Two electrons in FH₂⁹⁺, with neighbouring nuclei 0.4 bohr apart

Nuclei of charges 9, 1 and 1 are fixed with the last two 0.4 bohr from the first, at 120°. In atomic units and in the continuum, an electron has h = −∇²/2 − Σ Zₖ/rₖ. Bound the lowest level E of H = h₁ + h₂ + 1/r₁₂.

Final and intermediate bounds are rounded outwards (lower ones down, upper ones up). Gaps come from the printed bounds.

1. The united atom. Sharing the kinetic energy and the repulsion as 9/11, 1/11, 1/11 makes H an average of ions of charge 11. Their bare ground state has ⟨r₁₂⟩ = 35/176, so Bazley's projection gives E ≥ −121 + min(176/35, 363/8) = −4059/35 ≥ −115.98.

2. The two lowest levels e₁ and e₂ of h. With K = (κ² − ∇²)/2, each 1/rₖ is K/κ on e^(−κrₖ) and at most K/(2κ) on its K-orthogonal complement (Coulomb Sturmians). In K's inner product their normalized overlap is S = (1 + κd)e^(−κd) at distance d. So h's nth level is at least −κ²/2 if Σ Zₖ + λₙ ≤ 2κ, where λₙ is the nth largest eigenvalue of SₖₗZₗ.
At κ = 10.1, S is at most 0.0887 (d = 0.4) and 0.0074 (d = 0.4√3), and λ₁ is at most the largest row sum with the weights 1, 0.1, 0.1:
nucleus 1: 9 + 0.2·0.0887 ≤ 9.018
nuclei 2 and 3: 1 + (9·0.0887 + 0.1·0.0074)/0.1 ≤ 8.991
As 11 + 9.018 ≤ 2·10.1, e₁ ≥ −10.1²/2 ≥ −51.01.
At κ = 6.04, S, rounded up by less than 0.001, is 0.305 and 0.079, and by interlacing λ₂ is at most the largest absolute row sum after removing nucleus 1:
nuclei 2 and 3: 1 + 0.079 = 1.079
As 11 + 1.079 ≤ 2·6.04, e₂ ≥ −18.25. Without repulsion, E ≥ −2·51.01 = −102.02.

3. Projecting on the unknown orbital. With Δ = e₂ − e₁, the dipole sum rule limits each coordinate's variance in h's ground state to 1/(2Δ), so ⟨r₁₂⟩ ≤ √(3/Δ) for two electrons in it. Bazley's bound 2e₁ + min(√(Δ/3), Δ) rises with both levels, so their lower bounds may stand in.
E ≥ −2·51.01 + min(√(32.76/3), 32.76) ≥ −98.72.

4. A trial state. Put both electrons in e^(−s) at nucleus 1, with s = 8.7r. Its kinetic energy is (1/2)·8.7², its self-repulsion is (5/8)·8.7, and its potential is 8.7·v(s), with v = 1/s − (1/s + 1)e^(−2s).
Charge 9 at the centre: v = 1.
Charge 2 at distance 0.4: s = 3.48 and v ≥ 0.28613.
So E ≤ 8.7² − 17.4·(9 + 2·0.28613) + (5/8)·8.7 ≤ −85.42.

Result: −98.72 ≤ E ≤ −85.42. Relative to the trial state's total binding, 85.42, the gaps are 35.8% (united atom), 19.4% (no repulsion) and 15.6% (sum rule). A Gaussian basis gives e₁ ≈ −45.50 and e₂ ≈ −14.79 (uncertified), with which step 3 would give −87.80. Every triplet lies above −51.01 − 18.25 = −69.26, so at least 16.16 above E.

Second case. Nuclei of charges 9, 1 and 1 are fixed with the last two 0.6 bohr from the first, at 120°.

1. The united atom. As in the last case.

2. The two lowest levels e₁ and e₂ of h.
At κ = 10.1, S is at most 0.0165 (d = 0.6) and 0.0004 (d = 0.6√3), and λ₁ is at most the largest row sum with the weights 1, 0.019, 0.019:
nucleus 1: 9 + 0.038·0.0165 ≤ 9.001
nuclei 2 and 3: 1 + (9·0.0165 + 0.019·0.0004)/0.019 ≤ 8.817
As 11 + 9.001 ≤ 2·10.1, e₁ ≥ −10.1²/2 ≥ −51.01.
At κ = 6.01, S, rounded up by less than 0.001, is 0.126 and 0.015, and by interlacing λ₂ is at most the largest absolute row sum after removing nucleus 1:
nuclei 2 and 3: 1 + 0.015 = 1.015
As 11 + 1.015 ≤ 2·6.01, e₂ ≥ −18.07. Without repulsion, E ≥ −2·51.01 = −102.02.

3. Projecting on the unknown orbital.
E ≥ −2·51.01 + min(√(32.94/3), 32.94) ≥ −98.71.

4. A trial state. Put both electrons in e^(−s) at nucleus 1, with s = 8.7r. Its kinetic energy is (1/2)·8.7², its self-repulsion is (5/8)·8.7, and its potential is 8.7·v(s), with v = 1/s − (1/s + 1)e^(−2s).
Charge 9 at the centre: v = 1.
Charge 2 at distance 0.6: s = 5.22 and v ≥ 0.19153.
So E ≤ 8.7² − 17.4·(9 + 2·0.19153) + (5/8)·8.7 ≤ −82.13.

Result: −98.71 ≤ E ≤ −82.13. Relative to the trial state's total binding, 82.13, the gaps are 41.2% (united atom), 24.2% (no repulsion) and 20.2% (sum rule). A Gaussian basis gives e₁ ≈ −43.84 and e₂ ≈ −13.76 (uncertified), with which step 3 would give −84.51. Every triplet lies above −51.01 − 18.07 = −69.08, so at least 13.05 above E.

Third case. Nuclei of charges 9, 1 and 1 are fixed with the last two 1.4 bohr from the first, at 120°.

1. The united atom. As in the last case.

2. The two lowest levels e₁ and e₂ of h.
At κ = 10.1, S is at most 0.0001 (d = 1.4) and 0.0001 (d = 1.4√3), and λ₁ is at most the largest row sum with the weights 1, 0.01, 0.01:
nucleus 1: 9 + 0.02·0.0001 ≤ 9.001
nuclei 2 and 3: 1 + (9·0.0001 + 0.01·0.0001)/0.01 ≤ 1.091
As 11 + 9.001 ≤ 2·10.1, e₁ ≥ −10.1²/2 ≥ −51.01.
At κ = 6.01, S, rounded up by less than 0.001, is 0.003 and 0.001, and by interlacing λ₂ is at most the largest absolute row sum after removing nucleus 1:
nuclei 2 and 3: 1 + 0.001 = 1.001
As 11 + 1.001 ≤ 2·6.01, e₂ ≥ −18.07. Without repulsion, E ≥ −2·51.01 = −102.02.

3. Projecting on the unknown orbital. As in the last case.

4. A trial state. Put both electrons in e^(−s) at nucleus 1, with s = 8.7r. Its kinetic energy is (1/2)·8.7², its self-repulsion is (5/8)·8.7, and its potential is 8.7·v(s), with v = 1/s − (1/s + 1)e^(−2s).
Charge 9 at the centre: v = 1.
Charge 2 at distance 1.4: s = 12.18 and v ≥ 0.082101.
So E ≤ 8.7² − 17.4·(9 + 2·0.082101) + (5/8)·8.7 ≤ −78.32.

Result: −98.71 ≤ E ≤ −78.32. Relative to the trial state's total binding, 78.32, the gaps are 48.1% (united atom), 30.3% (no repulsion) and 26.0% (sum rule). A Gaussian basis gives e₁ ≈ −41.93 and e₂ ≈ −11.72 (uncertified), with which step 3 would give −80.69. Every triplet lies above −51.01 − 18.07 = −69.08, so at least 9.24 above E.